Choosing N-representability conditions beyond P, Q and G: 10 electrons in 8 orbitals of NiN⁻

NiN⁻. It lies along z. We keep 10 electrons in 8 localized RHF/def2-TZVP orbitals, and freeze the other 26. Filled in the mean field: 1 = s(N), 2 = dx²−y²(Ni), 3 = dxy(Ni), 4 = p(N), 5 = s(Ni). Empty: 6 = p′(N), 7 = outer π(Ni–N), 8 = outer hybrid(Ni). Outer orbitals lie beyond the valence shells.

H = Σ h_pq E_pq + ½ Σ (pq|rs)(E_pq E_rs − δ_qr E_ps), where E_pq = a_p†a_q + b_p†b_q, and a and b annihilate up and down electrons. Our bounds are for this finite model, defined by these rounded integrals, with h_pq = h_qp, (pq|rs) = (qp|rs) = (rs|pq) and all others zero. Repulsion integrals under 3 were replaced by their mean field. All energies are in millihartree.
h11 = −3820, h22 = −5080, h33 = −5081, h44 = −3575, h55 = −2658, h66 = −3825, h77 = −2762, h88 = −2608, h12 = −10, h15 = −193, h25 = 18, h47 = 427, h68 = 68
(11|11) = 724, (11|22) = 266, (11|33) = 266, (11|44) = 588, (11|55) = 203, (11|66) = 635, (11|77) = 412, (11|88) = 227, (22|22) = 984, (22|33) = 943, (22|44) = 313, (22|55) = 377, (22|66) = 352, (22|77) = 355, (22|88) = 406, (33|33) = 985, (33|44) = 313, (33|55) = 377, (33|66) = 351, (33|77) = 356, (33|88) = 404, (44|44) = 603, (44|55) = 227, (44|66) = 583, (44|77) = 428, (44|88) = 249, (55|55) = 277, (55|66) = 234, (55|77) = 260, (55|88) = 295, (66|66) = 697, (66|77) = 423, (66|88) = 264, (77|77) = 376, (77|88) = 276, (88|88) = 348
(14|14) = 96, (15|15) = 6, (16|16) = 107, (17|17) = 31, (18|18) = 5, (23|23) = 21, (25|25) = 9, (26|26) = 3, (27|27) = 6, (28|28) = 14, (35|35) = 9, (36|36) = 3, (37|37) = 7, (38|38) = 12, (45|45) = 8, (46|46) = 31, (47|47) = 101, (56|56) = 4, (57|57) = 38, (58|58) = 61, (67|67) = 10, (68|68) = 11, (78|78) = 13
(11|15) = 48, (11|47) = −175, (11|68) = −63, (22|12) = 4, (22|25) = −5, (22|47) = 7, (22|68) = 9, (33|12) = 4, (33|25) = −7, (33|47) = 7, (33|68) = 9, (44|15) = 38, (44|47) = −156, (44|68) = −46, (55|15) = −7, (55|47) = 9, (55|68) = 8, (66|15) = 41, (66|47) = −160, (66|68) = −60, (77|15) = 16, (77|25) = −7, (77|47) = −81, (77|68) = −21, (88|15) = −6, (88|25) = 10, (88|47) = 3, (88|68) = 11
(14|17) = −46, (14|24) = −3, (14|38) = 3, (14|45) = 17, (14|57) = 7, (15|47) = −15, (15|68) = −7, (16|18) = −20, (16|28) = 4, (16|34) = 3, (16|37) = 3, (16|56) = 14, (16|58) = 8, (17|45) = −6, (17|57) = −3, (18|28) = −3, (18|56) = −3, (18|58) = −9, (24|57) = −4, (26|58) = 3, (27|38) = −4, (27|45) = −4, (27|57) = −10, (28|37) = 5, (28|56) = 3, (28|58) = 20, (34|58) = 5, (35|78) = 8, (37|58) = 14, (38|45) = 5, (38|57) = 15, (45|57) = 14, (46|48) = −3, (46|67) = −13, (46|78) = 5, (47|68) = 25, (48|67) = 3, (48|78) = 3, (56|58) = 9

How cheaply can we bound the energy E of the lowest singlet to within 0.5? The variational 2-RDM (two-electron reduced density matrix) lower bound, or bootstrap, is a semidefinite program. Its unknowns are the one- and two-body moments (expectation values), and it minimizes ⟨H⟩ under conditions that the true state meets. The moments that it finds, the minimizer, need not be those of any state. They can be taken real, and averaged over spin rotations and the changes of orbitals' signs that leave H unchanged. We start with the sum rules ⟨N⟩ = 10, ⟨E_pq N⟩ = 10⟨E_pq⟩ and ⟨S²⟩ = 0, and with ⟨O†O⟩ ≥ 0 for every O that removes two electrons (the P condition), adds two (Q) or moves one (G). At each step we try further conditions, going on to larger ones, up to a limit, if none gains much. We shortlist them by their results, and from that list keep the cheapest that meets the target, or else the cheapest that gains at least nine tenths as much as the best.

For orbital 1, say, α1 = a1†a1, β1 = b1†b1, α1′ = 1 − α1, n1 = E11, m1 = 2 − n1, S1 is its spin, and z1, s1 and d1 project on zero, single and double occupation. A configuration lists the number of electrons in each orbital. The upper bound comes from a trial state, here the lowest singlet eigenvector, at −21699.68. Its main configurations, with their weights rounded down, are 22222000 92.2%, 22202200 3.6%, 22220002 1.3%, 02222200 0.88%, 22202020 0.60%, 22220101 0.45%. Numbers are computed in floating point unless they are called proved. Proved bounds are rounded outwards. Unproved energies and gains can be off by 1 in their last digit, as we round them so that they add up. Working uses the printed numbers, an expectation value given without working uses the unrounded moments, and a 0 may be a small number rounded.

Step 1. P, Q and G give −21710.94, which leaves a gap of 11.26. We show a few of the moments, rounded, in units of 10⁻⁴. We mostly pick ones that differ a lot from the trial state's, or that a test below depends on.
moment | meaning | trial state | minimizer
d8 | outer hybrid(Ni) doubly occupied | 165 | 207
n6 | electrons in p′(N) | 1006 | 2690
m3n8 | holes in dxy(Ni) times electrons in outer hybrid(Ni) | 14 | 160
m5n8 | holes in s(Ni) times electrons in outer hybrid(Ni) | 713 | 1180
S5·S6 | spin correlation of s(Ni) and p′(N) | −3 | −472
S6·S8 | spin correlation of p′(N) and outer hybrid(Ni) | −45 | −318
E86 | an electron from p′(N) to outer hybrid(Ni) | 191 | 719
Against the trial state, the minimizer changes the terms of H that move no electrons by +26.2. Among the others, it saves most on moving an electron from p′(N) to outer hybrid(Ni) (−9.9), then an electron from p(N) to outer π(Ni–N) (−9.7), then a pair from p(N) to outer π(Ni–N) (−4.4).
With K = n6 + n7 + n8 electrons excited, ⟨K(K − 1)⟩/⟨K⟩ would be 1 for double excitations alone. It is 1.06 in the trial state and 1.46 in the minimizer, whose excitations come in larger bunches.

Erdahl's T1 condition is ⟨O†O + OO†⟩ ≥ 0 for any sum O of products of three annihilators. The three-body terms cancel. The negative eigenvalues of the whole T1 matrix, over spin orbitals, add up to −4482 in those units, with most weight on products of the orbitals 158 (11%), 467 (9%), 466 (7%) and 157 (5%).

To find the numbered tests, we scan thousands of simple inequalities at the minimizer, and pick a few that it breaks, favouring short ones with a large estimated gain. For contrast, we sometimes add one that it meets.

(1) X = m2 + m3 + m5 − n8, or 6 less the electrons in dx²−y²(Ni), dxy(Ni), s(Ni) and outer hybrid(Ni), takes integer values, so X² ≥ X.
⟨X⟩ = ⟨m2 + m3 + m5 − n8⟩ = 84 + 113 + 1392 − 720 = 869
⟨X²⟩ = ⟨m2 + m3 + m5 + n8 + 2 z2 + 2 z3 + 2 z5 + 2 d8 + 2 m2m3 + 2 m2m5 − 2 m2n8 + 2 m3m5 − 2 m3n8 − 2 m5n8⟩ = 84 + 113 + 1392 + 720 + 2(3) + 2(2) + 2(245) + 2(207) + 2(4) + 2(42) − 2(124) + 2(95) − 2(160) − 2(1180) = 577
⟨½X(X − 1)⟩ = ½(577) − ½(869) = −146, which is impossible. The trial state gives 32. Mixing in 146/178 ≈ 82% of the trial state would repair it, so alone it can close at most that much of the gap.

(2) The spin of p′(N) can couple to outer hybrid(Ni) only while that holds one electron, and S6·S8 is −¾ in a singlet and ¼ in a triplet. So S6·S8 ≥ −¾ s8.
⟨¾ s8 + S6·S8⟩ = ¾(305) + (−318) ≈ −89, which is impossible. The trial state gives 11.8.

(3) An orbital that is empty or doubly occupied acts as a spin ½ (Anderson's pseudospin), which adding a pair flips. W = ¼[(n7 − 1)(n8 − 1) + (E78² + E87²)] is a product of the pseudospins of outer π(Ni–N) and outer hybrid(Ni). It is ¼ or −¾ if neither is singly occupied, and otherwise 0. So W ≤ ¼(1 − s8).
⟨¼(1 − s8) − W⟩ = ⟨¼ n7 + ½ d8 − ¼ n7n8 − ½ E87²⟩ = ¼(351) + ½(207) − ¼(512) − ½(100) = 13.25, so it holds. The trial state gives 88.

Braces limit O to some orbitals. Three sets in braces give the orbitals for each of O's three factors. We can ask that a few orbitals have a positive reduced density matrix, with only the electron numbers and spins that the other orbitals can complete. Its higher moments are new unknowns, shared with any other condition on those orbitals.
A condition's cost is its number of Lagrange multipliers: one for an equation or inequality, and r(r + 1)/2 for each spin block with r rows, which makes 6304 for P, Q and G. Its least eigenvalue is that of its matrix at the current minimizer, in the moments' units, with a row for each distinct product of operators. Its gain is the rise in the bound when we add it and solve again. A density matrix has a row for each allowed state. Higher moments are chosen to make the least eigenvalue as large as possible, even where kept conditions share them.
To search for good orbitals for a type of condition, we estimate the gains of many choices, solve with up to three of the most promising, and list the best. Other candidates may just take the orbitals of a numbered test. In all we solve with 12 conditions, and list 9.
condition | cost | least eigenvalue | gain
(3) alone | 1 | – | 0.00
(1) alone | 1 | – | 0.68
density matrix of {6,8} | 15 | −16 | 0.32
(2) for every choice of orbitals | 56 | – | 0.42
density matrix of {4,5,7} | 105 | −6.0 | 2.60
density matrices of {4,5,7} and {6,7,8} | 210 | −12 | 3.41
T1 on {1,4,6,8} | 220 | −187 | 1.38
T1 on {1,4,5}{4,5,7}{6,7,8} | 900 | −100 | 2.93
density matrix of {2,3,5,8} | 902 | −0.87 | 0.92
We keep the density matrices of {4,5,7} and {6,7,8}, and the gap falls to 7.85.

Step 2.
moment | meaning | trial state | minimizer
n6 | electrons in p′(N) | 1006 | 2144
m1n8 | holes in s(N) times electrons in outer hybrid(Ni) | 33 | 279
m5n8 | holes in s(Ni) times electrons in outer hybrid(Ni) | 713 | 1030
S5·S6 | spin correlation of s(Ni) and p′(N) | −3 | −324
E74 | an electron from p(N) to outer π(Ni–N) | 158 | 326
⟨K(K − 1)⟩/⟨K⟩ is 1.45, against 1.06 in the trial state.

T2 is like T1, but for products of a creator followed by two annihilators. The negative eigenvalues of T1 add up to −2320, led by 158 (19%), 467 (16%), 466 (7%) and 358 (7%). Those of T2 add up to −10271, led by 6†58 (4%), 7†58 (4%), 8†47 (3%) and 8†58 (3%).

(4) X = β1′ + α5′ + β5′ − α8 − β8 takes integer values, so X(X − 1) ≥ 0.
⟨½X(X − 1)⟩ = ⟨α8 + β8 + β1′α5′ + β1′β5′ − β1′α8 − β1′β8 + α5′β5′ − α5′α8 − β5′α8 − α5′β8 − β5′β8 + α8β8⟩ = 304 + 304 + 22 + 18 − 64 − 75 + 225 − 248 − 267 − 267 − 248 + 204 = −92, which is impossible. The trial state gives 48. So alone it can close at most 92/140 ≈ 66% of the gap.

(5) X = m2 + m5 − n8, or 4 less the electrons in dx²−y²(Ni), s(Ni) and outer hybrid(Ni), takes integer values, so X² ≥ X.
⟨X⟩ = ⟨m2 + m5 − n8⟩ = 85 + 1005 − 608 = 482
⟨X²⟩ = ⟨m2 + m5 + n8 + 2 z2 + 2 z5 + 2 d8 + 2 m2m5 − 2 m2n8 − 2 m5n8⟩ = 85 + 1005 + 608 + 2(2) + 2(225) + 2(204) + 2(51) − 2(115) − 2(1030) = 372
⟨½X(X − 1)⟩ = ½(372) − ½(482) = −55, which is impossible. The trial state gives 34. So alone it can close at most 55/89 ≈ 62% of the gap.

T2′ extends T2 by letting each of its two squares add its own single annihilators, on any of the same orbitals, to O.
We solve with 24 conditions, and list 12. From a long list like this one we also drop some at random, but never the best of all.
condition | cost | least eigenvalue | gain
(5) alone | 1 | – | 0.11
(4) alone | 1 | – | 0.23
density matrix of {2,5,8} | 105 | −1.2 | 0.12
density matrix of {1,5,8} | 105 | −3.0 | 0.31
density matrices of {1,4,5} and {5,6,8} | 210 | −5.4 | 0.84
T1 on {1,2,5,6,8} | 875 | −58 | 1.05
T1 on {1,4,5}{4,5,7}{6,7,8} | 900 | −64 | 1.23
density matrix of {1,5,6,8} | 902 | −2.3 | 1.82
T1 on {6,8}{1,5,7}{1,2,4,5} | 991 | −63 | 1.10
density matrices of {1,5,6,8} and {4,5,6,8} | 1804 | −2.3 | 2.05
T1 on {1,4,5,6,7,8} | 2695 | −101 | 2.06
T2′ on {4,6,8}†{3,4,7,8}{4,5,6,7} | 5436 | −89 | 1.03
We keep the density matrices of {1,5,6,8} and {4,5,6,8}, and the gap falls to 5.80.

Step 3.
moment | meaning | trial state | minimizer
m4 | holes in p(N) | 891 | 1427
n6 | electrons in p′(N) | 1006 | 1678
m4n6 | holes in p(N) times electrons in p′(N) | 1518 | 2617
m4n7 | holes in p(N) times electrons in outer π(Ni–N) | 262 | 444
E74 | an electron from p(N) to outer π(Ni–N) | 158 | 207
⟨K(K − 1)⟩/⟨K⟩ is 1.49, against 1.06 in the trial state.

The negative eigenvalues of T1 add up to −1564, led by 467 (14%), 158 (8%), 358 (7%) and 457 (6%).

(6) This tests the amplitude for moving an electron from p′(N) to outer hybrid(Ni) with the T1 operators u = a4a6a7, v = a4a7a8 and w = a1a5a6, writing (u,v) for ⟨u†v + vu†⟩.
(u,u) = ⟨α4α6α7 + α4′α6′α7′⟩ = ⟨α4′ − α4′α6 − α4′α7 + α6α7⟩ = 714 − 654 − 115 + 59 = 4
(v,v) = ⟨α4α7α8 + α4′α7′α8′⟩ = ⟨α4′ − α4′α7 − α4′α8 + α7α8⟩ = 714 − 115 − 70 + 51 = 580
(w,w) = ⟨α1α5α6 + α1′α5′α6′⟩ = ⟨α6 + α1′α5′ − α1′α6 − α5′α6⟩ = 839 + 15 − 102 − 137 = 615
(u,v) = ⟨a8†a6α4′ − a8†a6α7⟩ = 111 − (−2) = 113
(u,w) = ⟨−a4†a7†a5a1⟩ = 65
(v,w) = 0
For O = 10u − 2v − w, (O,O) = 100(4) + 4(580) + 615 − 40(113) − 20(65) + 4(0) = −2485, which is impossible. The trial state gives 748.

Three-positivity is ⟨O†O⟩ ≥ 0 for every O with terms of degree one and three, with the three-body moments as new unknowns.
We solve with 8 conditions, and list 6.
condition | cost | least eigenvalue | gain
(6) with any coefficients | 6 | −25 | 0.26
T1 on {1,4}{5,7}{6,8} | 172 | −25 | 0.26
density matrices of {1,3,4}, {1,4,7}, {1,5,7} and {4,6,7} | 420 | −1.1 | 0.68
density matrix of {4,6,7,8} | 902 | −2.2 | 2.15
three-positivity on {1,5,7} | 1094 | −4.6 | 0.02
T1 on {1,4,5,6,7,8} | 2695 | −37 | 0.78
We keep the density matrix of {4,6,7,8}, and the gap falls to 3.65.

Step 4.
moment | meaning | trial state | minimizer
m4 | holes in p(N) | 891 | 1152
n6 | electrons in p′(N) | 1006 | 1341
m4n6 | holes in p(N) times electrons in p′(N) | 1518 | 1980
E74 | an electron from p(N) to outer π(Ni–N) | 158 | 192
E86 | an electron from p′(N) to outer hybrid(Ni) | 191 | 292
Against the trial state, the minimizer changes the terms of H that move no electrons by +8.5. Among the others, it saves most on moving an electron from p(N) to outer π(Ni–N) (−3.1), then an electron from p′(N) to outer hybrid(Ni) (−1.9), then two electrons from dxy(Ni) and s(Ni) to outer π(Ni–N) and outer hybrid(Ni) (−1.4).
⟨K(K − 1)⟩/⟨K⟩ is 1.31, against 1.06 in the trial state.

The negative eigenvalues of T1 add up to −370, led by 457 (16%), 158 (9%), 467 (7%) and 247 (6%). Those of T2 add up to −2258, led by 7†58 (6%), 7†57 (4%), 1†27 (3%) and 7†78 (2%).

(7) W = 3 S4·S7 − 5 S3·S7 vanishes unless outer π(Ni–N) has an unpaired electron. If only orbital 4 has one too, W ≥ −9/4, and if only 3 has, W ≥ −5/4. If both have, W is −½ in the quartet and −3 or 4 in the doublets. So W ≥ −3 s7.
⟨3 s7 + 3 S4·S7 − 5 S3·S7⟩ = 3(27) + 3(−16) − 5(3) = 18, so it holds. The trial state gives 34.

Doublet or quartet limits O to that spin.
We solve with 13 conditions, and list 9.
condition | cost | least eigenvalue | gain
(7) for every choice of orbitals | 336 | – | 0.00
T1 on {1,2,4,5,7} | 875 | −12 | 0.06
density matrix of {1,4,5,7} | 902 | −0.63 | 0.54
T1 on {6,7,8}{4,5,6,7,8}{1,2,3,4,5,8} | 5653 | −14 | 0.15
T1 on {1,2,4,5,6,7,8} | 6958 | −14 | 0.26
T2′ on {1,2,4,6,7,8}†{1,4,7}{1,4,5,6,7} | 11355 | −25 | 0.75
all of T1 | 15792 | −18 | 0.52
quartet T2 | 25200 | −21 | 0.96
T2′ on {2,3,4,5,7,8} | 30201 | −35 | 1.08
We keep T2′ on {2,3,4,5,7,8}, and the gap falls to 2.57.

Step 5.
moment | meaning | trial state | minimizer
m4 | holes in p(N) | 891 | 1131
n6 | electrons in p′(N) | 1006 | 1292
m4n6 | holes in p(N) times electrons in p′(N) | 1518 | 1944
E74 | an electron from p(N) to outer π(Ni–N) | 158 | 185
E86 | an electron from p′(N) to outer hybrid(Ni) | 191 | 277

The negative eigenvalues of T1 add up to −173, led by 158 (23%), 166 (10%), 467 (9%) and 168 (6%). Those of T2 add up to −1312, led by 7†58 (4%), 1†17 (3%), 1†15 (3%) and 1†14 (3%).

We solve with 8 conditions, and list 5.
condition | cost | least eigenvalue | gain
density matrix of {1,4,5,7} | 902 | −0.51 | 0.38
three-positivity on {1,4,5,7} | 5732 | −14 | 0.33
T1 on {1,2,4,5,6,7,8} | 6958 | −15 | 0.21
all of T1 | 15792 | −15 | 0.32
quartet T2 | 25200 | −15 | 0.48
We keep quartet T2, and the gap falls to 2.09.

Step 6.
moment | meaning | trial state | minimizer
m4 | holes in p(N) | 891 | 1073
n6 | electrons in p′(N) | 1006 | 1241
m4n6 | holes in p(N) times electrons in p′(N) | 1518 | 1836
E74 | an electron from p(N) to outer π(Ni–N) | 158 | 176
E86 | an electron from p′(N) to outer hybrid(Ni) | 191 | 276

The negative eigenvalues of T1 add up to −60, led by 166 (21%), 168 (13%), 288 (12%) and 388 (10%).

We solve with 4 conditions, and list 3.
condition | cost | least eigenvalue | gain
density matrix of {1,4,5,7} | 902 | −0.20 | 0.18
all of T1 | 15792 | −11 | 0.15
three-positivity on {1,4,6,7,8} | 21330 | −5.2 | 0.84
We keep three-positivity on {1,4,6,7,8}, and the gap falls to 1.25.

Step 7.
moment | meaning | trial state | minimizer
m4 | holes in p(N) | 891 | 1005
m5 | holes in s(Ni) | 441 | 515
n6 | electrons in p′(N) | 1006 | 1159
E74 | an electron from p(N) to outer π(Ni–N) | 158 | 175
E86 | an electron from p′(N) to outer hybrid(Ni) | 191 | 254
Against the trial state, the minimizer changes the terms of H that move no electrons by +3.71. Among the others, it saves most on moving an electron from p′(N) to outer hybrid(Ni) (−1.15), then an electron from p(N) to outer π(Ni–N) (−0.90), then a pair from p(N) to p′(N) (−0.44).

The negative eigenvalues of T1 add up to −17, led by 388 (22%), 288 (20%), 158 (17%) and 167 (13%).

condition | cost | least eigenvalue | gain
density matrices of {1,2,3}, {1,2,4}, {1,2,5} and {1,2,6} | 420 | 0 | 0.00
density matrix of {1,4,5,7} | 902 | −0.16 | 0.29
all of T1 | 15792 | −2.2 | 0.05
three-positivity on {1,4,5,6,7} | 21330 | −3.5 | 0.36
The last addition has raised the gain of the density matrix of {1,4,5,7} from 0.18 to 0.29. We keep three-positivity on {1,4,5,6,7}, and the gap falls to 0.89.

In one more step we solve with 4 conditions, but the one that we would keep narrows the gap by only 7%. We stop without it.

These seven additions cost 100977, and fall short of the target. Leaving out each addition in turn would lose 0.00, 0.12, 0.10, 0.22, 0.06, 0.74 and 0.36. For comparison, P, Q and G would leave 5.29 with all of T1 at a cost of 15792, or 0.26 with all of T2′ at a cost of 164856.

For the conditions that we kept, the Lagrange multipliers write H as a constant plus terms with nonnegative expectation values (a sum-of-squares certificate, too long to print). Rounding them and the trial state, checking in exact arithmetic and rounding the result outwards proves −21700.57 ≤ E ≤ −21699.67.
Evaluating the certificate in the trial state shows where the remaining gap is, rounded so as to add up: 0.04 in P, 0.07 in Q, 0.12 in G, 0.01 in the density matrices of {4,5,7} and {6,7,8}, 0.05 in the density matrices of {1,5,6,8} and {4,5,6,8}, 0.03 in the density matrix of {4,6,7,8}, 0.17 in T2′ on {2,3,4,5,7,8}, 0.11 in quartet T2, 0.11 in three-positivity on {1,4,6,7,8} and 0.18 in three-positivity on {1,4,5,6,7}.